O(3) quantum rotors on the four-dimensional hypercubic lattice

Each site of the infinite four-dimensional hypercubic lattice has a unit vector n with 3 components, whose squared angular momentum L² has levels l(l + 1). A site has 8 neighbours.
H = ½ Σ L_i² − Σ_⟨ij⟩ n_i·n_j.
Bound the ground-state energy per site, e.

Bounds are rounded outwards (lower ones down, upper ones up). Gaps come from the printed bounds.

Write the coupling as −4n·γn, where the matrix γ has 1/8 on bonds. Then −1 ≤ γ ≤ 1, and dropping L² gives e ≥ −4. Next give each bond the share |γ_ij| of its ends' kinetic energy. Its ground state is rotation invariant, and there it is |γ_ij| times the pendulum L² − 8 cos θ, with cos θ = n_i·n_j, which is tridiagonal on the zonal harmonics C_l, since cos θ C_l = ((l + 1)C_(l+1) + l C_(l−1))/(2l + 1). Its off-diagonal entries are negative, so putting any positive numbers in place of the C_l bounds it by the least ratio of a row's value to its C_l. Successive ratios C_l/C_(l−1) = 0.565, 0.338, 0.219, 0.178, 1, 1, … give at least −4.524. The shares add up to ½ per site, so e ≥ −2.262.

Completing a square gives L_i² ≥ div F_i − F_i² for any tangent field F_i. For a matrix B = b(γ), let F_i be the part of (Bn)_i tangent to the sphere, and s = n_i·(Bn)_i. Then L_i² ≥ 2(B_ii − s) + s² − (Bn)_i², and s² − 2s ≥ −1. What is left of H is a quadratic form in unit vectors, which its extreme eigenvalue bounds, so
e ≥ tr b − 1/2 − ½ max(b² + 8γ),
with the trace taken per site and the maximum over −1 ≤ γ ≤ 1. Closed walks give tr γ² = 8/8² = 1/8, tr γ⁴ = 168/8⁴ and tr γ⁶ = 5120/8⁶, while tr γ = tr γ³ = tr γ⁵ = 0.
b = 2.31 − 1.73γ has tr b = 2.31 and b² + 8γ = 5.3361 + 0.0074γ + 2.9929γ² ≤ 8.337, so e ≥ −2.359.
b = 2.82 − 1.6γ − 1.07γ² has tr b = 2.68625 and b² + 8γ = 7.9524 − 1.024γ − 3.4748γ² + 3.424γ³ + 1.1449γ⁴ ≤ 8.023, so e ≥ −1.826.
b = 2.83 − 1.41γ − 0.78γ² − 0.54γ³ has tr b = 2.7325 and b² + 8γ = 8.0089 + 0.0194γ − 2.4267γ² − 0.8568γ³ + 2.1312γ⁴ + 0.8424γ⁵ + 0.2916γ⁶ ≤ 8.01, so e ≥ −1.773.
The spherical model's b = √(8 − 8γ) has tr b ≥ 2.7773 by Gauss quadrature, so e ≥ −1.723, which is the spin-wave energy less 1/2, but for rounding and the error of that quadrature.

From above, independent rotors with |ψ|² = exp(κ cos θ) have ⟨cos θ⟩ = m(κ) = coth κ − 1/κ and energy ¼κm − 4m². At κ = 5.1, m = 0.8040 and e ≤ −1.560. If |ψ|² is the distribution of the directions of correlated Gaussian vectors, the bound is only −1.072.

The table collects the lower bounds, by the degree of b. Gaps to −1.560 are relative to the best trial state's |e|, 1.560.
method | e ≥ | gap | seconds
single bonds | −2.262 | 45% | –
degree 1 | −2.359 | 51% | 0.004
degree 2 | −1.826 | 17% | 0.006
degree 3 | −1.773 | 14% | 0.007
degree 5 | −1.732 | 11% | 0.01
degree 8 | −1.724 | 11% | 0.05
square root | −1.723 | 10% | 0.06
So −1.723 ≤ e ≤ −1.560. Second-order perturbation theory gives −(4 × 1)/6 ≈ −0.667, above a trial state. Spin waves give −4 + 2.778 ≈ −1.22, above a trial state.
The structure factor S(k) averages to n² = 1 over the zone. For k ≠ 0, reflection positivity caps each component's susceptibility at 1/ε, with ε = 8(1 − γ(k)), and its double commutator with H is 2/3. So S(k) ≤ ½√(6/ε), whose average is at most ½√6 × 0.379. The rest, at least 0.53, must sit at k = 0, which proves long-range order.

With N components, the coupling scaled as N(N − 1), and the better lower bound's gap relative to the size of the upper bound:
N | factor | e ≥ (bonds) | e ≥ (square root) | e ≤ | state | gap
2 | 1/3 | −0.791 | −0.657 | −0.576 | product | 14%
5 | 10/3 | −7.28 | −5.20 | −4.80 | product | 8.3%
9 | 12 | −25.65 | −17.52 | −16.41 | product | 6.8%
16 | 40 | −84.48 | −56.39 | −53.25 | product | 5.9%
32 | 496/3 | −346.64 | −227.94 | −218.48 | Gaussian | 4.3%